Classical Heisenberg spins on the fcc lattice, with J₁, J₂, J₃, J₅ and J₆

The infinite fcc lattice consists of the integer points (x, y, z) with x + y + z even, with metric R² = x² + y² + z². Each site has a classical unit vector S in three dimensions, and H = Σ J Sᵢ·Sⱼ, counting each pair once, with couplings labelled by symmetry class.

class | R² | example | pairs per site
1 | 2 | (0,0,0) to (1,1,0) | 6
2 | 4 | (0,0,0) to (2,0,0) | 3
3 | 6 | (0,0,0) to (2,1,1) | 12
5 | 10 | (0,0,0) to (3,1,0) | 12
6 | 12 | (0,0,0) to (2,2,2) | 4

Bound the ground-state energy per site, E₀, for (J₁, J₂, J₃, J₅, J₆) = (3, 3, −1, −3, 3), (−4, −1, 3, 1, 1), (12, 3, −7, 6, −2) and (8, 6, 6, −7, −2).

Decimal bounds are rounded outwards (lower ones down, upper ones up). The field that saturates the spins is rounded up, and gaps come from the printed bounds.

The Luttinger–Tisza method relaxes |S| = 1 on every site to ⟨|S|²⟩ = 1 on average. The energy is then a quadratic form in Fourier modes, so E₀ ≥ min λ(k), where λ is Λ = ½ Σ J e^(ik·r), summed over the separations r. Here k·r = ux + vy + wz.
Λ = 2J₁(cos u cos v + cos u cos w + cos v cos w) + J₂(cos 2u + cos 2v + cos 2w) + 4J₃(cos 2u cos v cos w + cos u cos 2v cos w + cos u cos v cos 2w) + 2J₅(cos 3u cos v + cos 3u cos w + cos u cos 3v + cos u cos 3w + cos 3v cos w + cos v cos 3w) + 4J₆ cos 2u cos 2v cos 2w

Symmetric points of the zone give:
k₁ = (0°, 0°, 0°): 6J₁ + 3J₂ + 12J₃ + 12J₅ + 4J₆
k₂ = (180°, 0°, 0°): 3J₂ + 4J₆ − 2J₁ − 4J₃ − 4J₅
k₃ = (180°, 90°, 0°): J₂ + 4J₃ − 2J₁ − 4J₅ − 4J₆
k₄ = (90°, 90°, 90°): −3J₂ − 4J₆

For (3, 3, −1, −3, 3), in terms of each class's mean C = ⟨Sᵢ·Sⱼ⟩, the energy per site is E = 18C₁ + 9C₂ − 12C₃ − 36C₅ + 12C₆ ≥ −87. A squared sum of the spins a, b, c, … of a cluster is never negative, and averaging it over the cluster's symmetry images constrains these means. Brackets give the classes of its pairs. Elaborate squares can do better than simple ones, but are listed only where they match the best bound from λ.
On the 5-site cluster a (1,0,−1), b (0,0,0), c (2,0,0), d (1,3,0), e (1,0,1) [ab, ac, be, ce in class 1; ae, bc in 2; ad, bd, cd, de in 5], L₁ = ⟨|a + b + c − d + e|²⟩ = 5 + 8C₁ + 4C₂ − 8C₅ ≥ 0.
On the tetrahedron a (1,2,−1), b (2,0,0), c (−1,0,1), d (0,2,2) [ab, cd in 3; ad, bc in 5; ac, bd in 6], ⟨|a − b + c − d|²⟩ = 4 − 4C₃ − 4C₅ + 4C₆, so L₂ = 1 − C₃ − C₅ + C₆ ≥ 0.
On the sites of L₁, ⟨|a + b + c − 2d + e|²⟩ = 8 + 8C₁ + 4C₂ − 16C₅, so L₃ = 2 + 2C₁ + C₂ − 4C₅ ≥ 0. So E + 51/2 = (3/2)L₁ + 12L₂ + 3L₃ ≥ 0.
In floating point, λ = −9, 31, −7, −21 at the symmetric points. The least found is −21, at k₄. A grid of N steps along each reciprocal period misses at most B(2π/N)²/8, where B sums bounds on Λ's second derivatives in those phases. With B = 486, the grids N = 8, 64, 8192 (refined only where needed, in interval arithmetic) each have the least λ = −21, and so prove E₀ ≥ −58.5, −21.59, −21.0001, in 0.4 s.
Collinear spins at azimuth k·r on the site at r, with k = (90°, 90°, 90°), all at polar angle 90° (as whenever none is given), have C = (0, −1, 0, 0, −1) and E = −21. So −21.0001 ≤ E₀ ≤ −21. Relative to the size of the upper bound, the gaps were 314% (bonds), 21% (squares) and 0.00048% (Luttinger–Tisza, all from the grid and rounding). The lower bound used only ⟨|S|²⟩ = 1, so it holds for every mode. The uniform mode has eigenvalue −9, so at magnetization M, E ≥ −21.0001 + 12.0001M², and a field h ≥ 24.01, which adds −hM, saturates the spins.

For (−4, −1, 3, 1, 1), E = −24C₁ − 3C₂ + 36C₃ + 12C₅ + 4C₆ ≥ −79.
On the rectangle a (0,0,0), b (2,0,0), c (0,1,1), d (2,1,1) [ac, bd in 1; ab, cd in 2; ad, bc in 3], ⟨|a − b − c + d|²⟩ = 4 − 4C₁ − 4C₂ + 4C₃, so L₄ = 1 − C₁ − C₂ + C₃ ≥ 0.
On a (0,−1,−1), b (−2,0,0), c (0,0,0), d (1,1,0), e (1,0,1) [ac, cd, ce, de in 1; bc in 2; ab, ad, ae in 3; bd, be in 5], L₅ = ⟨|a + b − c + d + e|²⟩ = 5 − 4C₁ − 2C₂ + 6C₃ + 4C₅ ≥ 0.
On a (0,1,−1), b (−1,−1,0), c (0,0,0), d (2,0,0), e (1,0,1) [ac, bc, ce, de in 1; cd in 2; ab, ad, ae, be in 3; bd in 5], L₆ = ⟨|a + b − c + d + e|²⟩ = 5 − 4C₁ − 2C₂ + 8C₃ + 2C₅ ≥ 0.
On a (0,1,−1), b (1,−1,0), c (−2,0,0), d (0,0,0), e (0,1,1) [ad, bd, de in 1; ae, cd in 2; ab, ac, be, ce in 3; bc in 5], L₇ = ⟨|a + b + c − d + e|²⟩ = 5 − 6C₁ + 8C₃ + 2C₅ ≥ 0.
On the sites of L₂, ⟨|a + b + c + d|²⟩ = 4 + 4C₃ + 4C₅ + 4C₆, so L₈ = 1 + C₃ + C₅ + C₆ ≥ 0. So E + 351/14 = (15/7)L₄ + (3/14)L₅ + (3/14)L₆ + (47/14)L₇ + 4L₈ ≥ 0.
Here λ = 25, −7, 11, −1 at the symmetric points. A numerical search suggests the line k = (q, 0, 0). Along it, with t = cos q, λ = 16t³ + 30t² − 21, which is least at t = 0. The least found is −21, at k = (90°, 0°, 0°). With B = 333, the grids N = 8, 64, 8192 each have the least λ = −21, and so prove E₀ ≥ −46.7, −21.41, −21.0001, in 0.3 s.
Coplanar spins with k = (90°, 0°, 0°) have C = (1/3, 1/3, −1/3, 1/3, −1) and E = −21. So −21.0001 ≤ E₀ ≤ −21. The gaps were 276% (bonds), 19% (squares) and 0.00048% (Luttinger–Tisza, all from the grid and rounding).

For (12, 3, −7, 6, −2), E = 72C₁ + 9C₂ − 84C₃ + 72C₅ − 8C₆ ≥ −245.
On a (0,0,0), b (1,1,0), c (1,0,1), d (0,1,1), e (2,2,2) [ab, ac, ad, bc, bd, cd in 1; be, ce, de in 3; ae in 6], L₉ = ⟨|a + b + c + d − e|²⟩ = 5 + 12C₁ − 6C₃ − 2C₆ ≥ 0.
On a (1,0,−1), b (0,0,0), c (2,0,0), d (1,1,0), e (1,3,0), f (1,0,1) [ab, ac, ad, bd, bf, cd, cf, df in 1; af, bc, de in 2; ae, be, ce, ef in 5], ⟨|a + b + c + d + e + f|²⟩ = 6 + 16C₁ + 6C₂ + 8C₅, so L₁₀ = 3 + 8C₁ + 3C₂ + 4C₅ ≥ 0.
On the tetrahedron a (1,−1,0), b (0,2,0), c (−1,0,1), d (2,1,1) [ac, ad, bc, bd in 3; ab, cd in 5], ⟨|a + b − c − d|²⟩ = 4 − 8C₃ + 4C₅, so L₁₁ = 1 − 2C₃ + C₅ ≥ 0.
On the tetrahedron a (0,0,0), b (3,1,0), c (3,0,1), d (0,1,1) [ad, bc in 1; ab, ac, bd, cd in 5], ⟨|a + b + c + d|²⟩ = 4 + 4C₁ + 8C₅, so L₁₂ = 1 + C₁ + 2C₅ ≥ 0.
On the sites of L₂, ⟨|b + c − a − d|²⟩ = 4 − 4C₃ + 4C₅ − 4C₆, so L₁₃ = 1 − C₃ + C₅ − C₆ ≥ 0. So E + 991/14 = (41/14)L₉ + 3L₁₀ + (225/7)L₁₁ + (90/7)L₁₂ + (15/7)L₁₃ ≥ 0.
Here λ = 61, −19, −65, −1 at the symmetric points. The least found is −65, at k₃. With B = 1125, the grids N = 8, 64, 8192 each have the least λ = −65, and so prove E₀ ≥ −151.8, −66.4, −65.0001, in 0.3 s.
Coplanar spins with k = (180°, 90°, 0°) have C = (−1/3, 1/3, 1/3, −1/3, −1) and E = −65. So −65.0001 ≤ E₀ ≤ −65. The gaps were 277% (bonds), 8.9% (squares) and 0.00015% (Luttinger–Tisza, all from the grid and rounding).

For (8, 6, 6, −7, −2), E = 48C₁ + 18C₂ + 72C₃ − 84C₅ − 8C₆ ≥ −230.
On a (0,0,0), b (2,0,0), c (1,1,0), d (0,−1,1), e (2,−1,1), f (1,1,2) [ac, ad, bc, be in 1; ab, cf, de in 2; ae, af, bd, bf, cd, ce, df, ef in 3], ⟨|a + b + c + d + e + f|²⟩ = 6 + 8C₁ + 6C₂ + 16C₃, so L₁₄ = 3 + 4C₁ + 3C₂ + 8C₃ ≥ 0.
On a (3,0,−1), b (1,−1,0), c (0,0,0), d (1,1,0), e (3,0,1) [bc, cd in 1; ae, bd in 2; ab, ad, be, de in 3; ac, ce in 5], L₁₅ = ⟨|a + b − c + d + e|²⟩ = 5 − 4C₁ + 4C₂ + 8C₃ − 4C₅ ≥ 0.
On a (1,2,−1), b (0,0,0), c (2,0,0), d (0,1,1), e (2,1,1) [bd, ce in 1; bc, de in 2; ab, ac, ad, ae, be, cd in 3], ⟨|2a + b + c + d + e|²⟩ = 8 + 4C₁ + 4C₂ + 20C₃, so L₁₆ = 2 + C₁ + C₂ + 5C₃ ≥ 0.
On the sites of L₁₂, ⟨|a − b − c + d|²⟩ = 4 + 4C₁ − 8C₅, so L₁₇ = 1 + C₁ − 2C₅ ≥ 0.
On the sites of L₂, ⟨|c + d − a − b|²⟩ = 4 + 4C₃ − 4C₅ − 4C₆, so L₁₈ = 1 + C₃ − C₅ − C₆ ≥ 0. So E + 71 = 2L₁₄ + L₁₅ + 8L₁₆ + 36L₁₇ + 8L₁₈ ≥ 0.
Here λ = 46, −2, 50, −10 at the symmetric points. A numerical search suggests the line k = (q, 0, 0). Along it, with t = cos q, λ = −112t³ + 44t² + 136t − 22, which is least at t = −0.5186. The least found is −65.0747, at k = (121.2°, 0°, 0°). With B = 1152, the grids N = 8, 64, 8192 have the least λ = −56.5685, −64.7931, −65.07473, and so prove E₀ ≥ −145.4, −66.2, −65.0749, in 0.3 s.
Coplanar spins with k = (121.2°, 0°, 0°) have C = (−0.012018, 0.512235, −0.499783, 0.493333, −0.463296) and E ≤ −65.0746. So −65.0749 ≤ E₀ ≤ −65.0746. The gaps were 253% (bonds), 9.1% (squares) and 0.00046% (Luttinger–Tisza, all from the grid and rounding).